A sum of squares for three coupled anharmonic coordinates

(a) A particle in three dimensions has H = −∇² + V with V = x⁴/2 + x²y²/2 + 4x²z² + y⁴/2 − yz + z²/4 (ħ²/2m = 1). E₀ is its lowest energy. Enclose E₀ between a sum of squares and a Gaussian.
(b) As in (a), with V = x⁴/2 + x²y²/2 + 4x²z² + y⁴ − yz + z²/4.
(c) As in (a), with V = x⁴/2 + x²y²/2 + 4x²z² + 2y⁴ − yz + z²/4.

Bounds are rounded outwards (lower ones down, upper ones up). Gaps and percentages come from the rounded numbers as printed.

(a) For any real vector field W, H = ΣAᵢ†Aᵢ + U with Aᵢ = ∂ᵢ + Wᵢ and U = V + div W − |W|². So E₀ ≥ min U.

W = (x/4, y/4, z/4) has div W = 3/4 and |W|² = x²/16 + y²/16 + z²/16, so
  U = x⁴/2 + x²y²/2 + 4x²z² + y⁴/2 − x²/16 − y²/16 − yz + 3z²/16 + 3/4
    = (1/2)(x² − 1/16)² + (1/2)(y² − 67/48)² + x²y²/2 + 4x²z² + (4/3)(y − 3z/8)² − 521/2304
and E₀ ≥ −521/2304 > −0.23.

W = (x, y/2, 0) has div W = 3/2 and |W|² = x² + y²/4, so
  U = x⁴/2 + x²y²/2 + 4x²z² + y⁴/2 − x² − y²/4 − yz + z²/4 + 3/2
    = (1/2)(x² + y²/2 − 1)² + (3/8)(y² − 1)² + 4x²z² + (y − z/2)² + 5/8
and E₀ ≥ 5/8 > 0.62.

W = (x, y − z/3, z/3 − y/3) has div W = 7/3 and |W|² = x² + 10y²/9 − 8yz/9 + 2z²/9, so
  U = x⁴/2 + x²y²/2 + 4x²z² + y⁴/2 − x² − 10y²/9 − yz/9 + z²/36 + 7/3
    = (1/2)(x² + y²/2 − 1)² + (3/8)(y² − 26/27)² + 4x²z² + (1/9)(y − z/2)² + 361/243
and E₀ ≥ 361/243 > 1.48.

Upper bound. Let ψ² be Gaussian with covariance C = [[α, 0, 0], [0, β, κ], [0, κ, δ]] and mean 0, so that its kinetic energy is tr C⁻¹/4. Here ⟨V⟩ = 3α²/2 + αβ/2 + 4αδ + 3β²/2 − κ + δ/4. With α = 1/4, β = 1/2, δ = 1/2 and κ = 1/8, E₀ ≤ (1 + 8/15 + 8/15) + (3/32 + 1/16 + 1/2 + 3/8 − 1/8 + 1/8) = 1487/480 < 3.10.

So 1.48 ≤ E₀ ≤ 3.10, a gap of 47% of the zero-point energy (3.46). Numerically (uncertified) E₀ ≈ 2.964. On the same scale the lower bounds −0.23, 0.62 and 1.48 miss it by 92%, 68% and 43%, and the upper by 3.9%.

(b) W = (x/4, y/4, z/4) has div W = 3/4 and |W|² = x²/16 + y²/16 + z²/16, so
  U = x⁴/2 + x²y²/2 + 4x²z² + y⁴ − x²/16 − y²/16 − yz + 3z²/16 + 3/4
    = (1/2)(x² + y²/2 − 1/16)² + (7/8)(y² − 131/168)² + 4x²z² + (4/3)(y − 3z/8)² + 871/4032
and E₀ ≥ 871/4032 > 0.21.

W = (x, y/2, z/4) has div W = 7/4 and |W|² = x² + y²/4 + z²/16, so
  U = x⁴/2 + x²y²/2 + 4x²z² + y⁴ − x² − y²/4 − yz + 3z²/16 + 7/4
    = (1/2)(x² + y²/2 − 1)² + (7/8)(y² − 13/21)² + 4x²z² + (4/3)(y − 3z/8)² + 461/504
and E₀ ≥ 461/504 > 0.91.

W = (x, y − z/3, z/3 − y/3) has div W = 7/3 and |W|² = x² + 10y²/9 − 8yz/9 + 2z²/9, so
  U = x⁴/2 + x²y²/2 + 4x²z² + y⁴ − x² − 10y²/9 − yz/9 + z²/36 + 7/3
    = (1/2)(x² + y²/2 − 1)² + (7/8)(y² − 26/63)² + 4x²z² + (1/9)(y − z/2)² + 955/567
and E₀ ≥ 955/567 > 1.68.

Upper bound. Here ⟨V⟩ = 3α²/2 + αβ/2 + 4αδ + 3β² − κ + δ/4. With α = 1/3, β = 1/3, δ = 1/3 and κ = 0, E₀ ≤ (3/4 + 3/4 + 3/4) + (1/6 + 1/18 + 4/9 + 1/3 + 1/12) = 10/3 < 3.34.

So 1.68 ≤ E₀ ≤ 3.34, a gap of 48% of the zero-point energy (3.43). Numerically (uncertified) E₀ ≈ 3.183. On the same scale the lower bounds 0.21, 0.91 and 1.68 miss it by 87%, 66% and 44%, and the upper by 4.6%.

(c) W = (x/3, y/3, z/3) has div W = 1 and |W|² = x²/9 + y²/9 + z²/9, so
  U = x⁴/2 + x²y²/2 + 4x²z² + 2y⁴ − x²/9 − y²/9 − yz + 5z²/36 + 1
    = (1/2)(x² + y²/2 − 1/9)² + (15/8)(y² − 74/135)² + 4x²z² + 2(y − z/4)² + z²/72 + 523/1215
and E₀ ≥ 523/1215 > 0.43.

W = (x, y, z/4) has div W = 9/4 and |W|² = x² + y² + z²/16, so
  U = x⁴/2 + x²y²/2 + 4x²z² + 2y⁴ − x² − y² − yz + 3z²/16 + 9/4
    = (1/2)(x² + y²/2 − 1)² + (15/8)(y² − 22/45)² + 4x²z² + (4/3)(y − 3z/8)² + 703/540
and E₀ ≥ 703/540 > 1.30.

W = (x, 4y/3 − z/6, z/3 − y/6) has div W = 8/3 and |W|² = x² + 65y²/36 − 5yz/9 + 5z²/36, so
  U = x⁴/2 + x²y²/2 + 4x²z² + 2y⁴ − x² − 65y²/36 − 4yz/9 + z²/9 + 8/3
    = (1/2)(x² + y²/2 − 1)² + (15/8)(y² − 7/15)² + 4x²z² + (4/9)(y − z/2)² + 211/120
and E₀ ≥ 211/120 > 1.75.

Upper bound. Here ⟨V⟩ = 3α²/2 + αβ/2 + 4αδ + 6β² − κ + δ/4. With α = 1/4, β = 1/4, δ = 1/2 and κ = 0, E₀ ≤ (1 + 1 + 1/2) + (3/32 + 1/32 + 1/2 + 3/8 + 1/8) = 29/8 < 3.63.

So 1.75 ≤ E₀ ≤ 3.63, a gap of 53% of the zero-point energy (3.58). Numerically (uncertified) E₀ ≈ 3.458. On the same scale the lower bounds 0.43, 1.30 and 1.75 miss it by 85%, 60% and 48%, and the upper by 4.8%.